Three quarks of masses 3, 5 and 15 with a Coulomb strength of 0.4

In the 3D continuum (ħ = 1), with no exchange symmetry imposed, H = p₁²/6 + p₂²/10 + p₃²/30 + Σ (rᵢⱼ − 0.4/rᵢⱼ). Bound the lowest energy E at zero total momentum.

Final and intermediate bounds are rounded outwards (lower ones down, upper ones up), with their coefficients rounded in the safe direction. Gaps come from the printed numbers.

1. Sharing the kinetic energy. Each of these momenta is conjugate to its pair's separation, and is squared using p₁ + p₂ + p₃ = 0:
k₁₂ = 0.6p₁ − 0.4p₂, k₁₂² = 0.6p₁² + 0.4p₂² − 0.24p₃²
k₁₃ = 3p₁/4 − p₃/4, k₁₃² = 3p₁²/4 − 3p₂²/16 + p₃²/4
k₂₃ = 2p₂/3 − p₃/3, k₂₃² = −2p₁²/9 + 2p₂²/3 + p₃²/3
The kinetic energy is at least 0.145k₁₂² + 0.136k₁₃² + 0.101k₂₃², term by term:
p₁²: 0.6·0.145 + (3/4)·0.136 − (2/9)·0.101 ≤ 1/6
p₂²: 0.4·0.145 − (3/16)·0.136 + (2/3)·0.101 ≤ 0.1
p₃²: −0.24·0.145 + (1/4)·0.136 + (1/3)·0.101 ≤ 1/30

2. The pairs. H is at least the sum of three pair Hamiltonians, each its ak² plus its potential. If φu > 0 and Q = r(h − ε)(φu)/φ ≥ 0, then h ≥ ε, by Barta's inequality. The polynomial u is the series solution of Q = 0, cut off and rounded down.
As 0.145 ≥ 1/6.90, pair 12 is at least h/6.90, with h = −∇² − 2.76/r + 6.90r.
ε = 3.01, φ = exp(−3.7r): Q = −ru″ − (2 − 7.4r)u′ + (4.64 − 16.7r + 6.9r²)u.
Then u = 1 + 2.32r + 1.87r² gives Q ≥ 0.0128r + 4.508r² − 15.23r³ + 12.90r⁴ ≥ 0, as 15.23² ≤ 4·4.508·12.90.
As 0.136 ≥ 1/7.36, pair 13 is at least h/7.36, with h = −∇² − 2.944/r + 7.36r.
ε = 2.85, φ = exp(−3.8r): Q = −ru″ − (2 − 7.6r)u′ + (4.656 − 17.29r + 7.36r²)u.
Then u = 1 + 2.328r + 1.873r² gives Q ≥ 0.003968r + 4.2991r² − 15.251r³ + 13.785r⁴ ≥ 0, as 15.251² ≤ 4·4.2991·13.785.
As 0.101 ≥ 1/9.91, pair 23 is at least h/9.91, with h = −∇² − 3.964/r + 9.91r.
ε = 1.55, φ = exp(−4.4r): Q = −ru″ − (2 − 8.8r)u′ + (4.836 − 20.91r + 9.91r²)u.
Then u = 1 + 2.41r + 1.99r² gives Q ≥ 0.016 + 0.01276r + 4.164r² − 17.73r³ + 19.72r⁴ ≥ 0, as 17.73² ≤ 4·4.164·19.72.
So E ≥ 3.01/6.90 + 2.85/7.36 + 1.55/9.91 ≥ 0.979.

3. A Gaussian. Take ψ = exp(−(r₁₂² + 2r₁₃² + 3r₂₃²)/2), and read its coefficients as conductances, with Laplacian
L = [3, −1, −2; −1, 4, −3; −2, −3, 5].
With node 3 grounded, its inverse is [4, 1; 1, 3]/11.
The resistances Rᵢⱼ are 5 (12), 4 (13) and 3 (23), over 11. Each component of rᵢⱼ has the variance Rᵢⱼ/2, so ⟨r⟩ = 2√(R/π) and ⟨1/r⟩ = 2/√(πR), while ⟨pᵢ²⟩ = 3Lᵢᵢ/2. The kinetic energy is (3/4)(3/3 + 4/5 + 5/15) = 1.6, Σ⟨1/r⟩ = 2√(11/π)·(1/√5 + 1/√4 + 1/√3) ≥ 5.7055, and Σ⟨r⟩ = 2(√5 + √4 + √3)/√(11π) ≤ 2.0305.

4. The upper bound. Stretching that state by t gives ⟨H⟩ ≤ 1.6/t² + 2.0305t − 2.2822/t. At t = 0.85, E ≤ 1.256.

Result: 0.979 ≤ E ≤ 1.256. The gap is 12.5% of the trial state's kinetic energy, 1.6/0.85² ≈ 2.21. Exact pair levels, which guided each ε, would give 1.077, and a basis of Gaussians gives 1.137 (both uncertified).

Second case. With no exchange symmetry imposed, H = p₁²/6 + p₂²/10 + p₃²/30 + Σ (rᵢⱼ − 1/rᵢⱼ).

1. Sharing the kinetic energy.
k₁₂ = 5p₁/8 − 3p₂/8, k₁₂² = 5p₁²/8 + 3p₂²/8 − 15p₃²/64
k₁₃ = 3p₁/4 − p₃/4, k₁₃² = 3p₁²/4 − 3p₂²/16 + p₃²/4
k₂₃ = 2p₂/3 − p₃/3, k₂₃² = −2p₁²/9 + 2p₂²/3 + p₃²/3
The kinetic energy is at least 0.146k₁₂² + 0.131k₁₃² + 0.104k₂₃², term by term:
p₁²: (5/8)·0.146 + (3/4)·0.131 − (2/9)·0.104 ≤ 1/6
p₂²: (3/8)·0.146 − (3/16)·0.131 + (2/3)·0.104 ≤ 0.1
p₃²: −(15/64)·0.146 + (1/4)·0.131 + (1/3)·0.104 ≤ 1/30

2. The pairs.
As 0.146 ≥ 1/6.85, pair 12 is at least h/6.85, with h = −∇² − 6.85/r + 6.85r.
ε = −9.16, φ = exp(−4.5r): Q = −ru″ − (2 − 9r)u′ + (2.15 − 11.09r + 6.85r²)u.
Then u = 1 + 1.075r gives Q ≥ 0.89625r − 5.0718r² + 7.3637r³ ≥ 0, as 5.0718² ≤ 4·0.89625·7.3637.
As 0.131 ≥ 1/7.64, pair 13 is at least h/7.64, with h = −∇² − 7.64/r + 7.64r.
ε = −12.00, φ = exp(−4.9r): Q = −ru″ − (2 − 9.8r)u′ + (2.16 − 12.01r + 7.64r²)u.
Then u = 1 + 1.08r gives Q ≥ 0.9068r − 5.331r² + 8.251r³ ≥ 0, as 5.331² ≤ 4·0.9068·8.251.
As 0.104 ≥ 1/9.62, pair 23 is at least h/9.62, with h = −∇² − 9.62/r + 9.62r.
ε = −20.47, φ = exp(−5.9r): Q = −ru″ − (2 − 11.8r)u′ + (2.18 − 14.34r + 9.62r²)u.
Then u = 1 + 1.09r gives Q ≥ 0.8982r − 6.011r² + 10.48r³ ≥ 0, as 6.011² ≤ 4·0.8982·10.48.
So E ≥ −9.16/6.85 − 12.00/7.64 − 20.47/9.62 ≥ −5.036.

3. A Gaussian. Take ψ = exp(−(2r₁₂² + 4r₁₃² + 7r₂₃²)/2), and read its coefficients as conductances, with Laplacian
L = [6, −2, −4; −2, 9, −7; −4, −7, 11].
With node 3 grounded, its inverse is [9, 2; 2, 6]/50.
The resistances Rᵢⱼ are 11 (12), 9 (13) and 6 (23), over 50. The kinetic energy is (3/4)(6/3 + 9/5 + 11/15) = 3.4, Σ⟨1/r⟩ = 2√(50/π)·(1/√11 + 1/√9 + 1/√6) ≥ 8.3226, and Σ⟨r⟩ = 2(√11 + √9 + √6)/√(50π) ≤ 1.3989.

4. The upper bound. Stretching that state by t gives ⟨H⟩ ≤ 3.4/t² + 1.3989t − 8.3226/t. At t = 0.75, E ≤ −4.003.

Result: −5.036 ≤ E ≤ −4.003. The gap is 17.1% of the trial state's kinetic energy, 3.4/0.75² ≈ 6.04. Exact pair levels would give −4.946, and a basis of Gaussians gives −4.652 (both uncertified).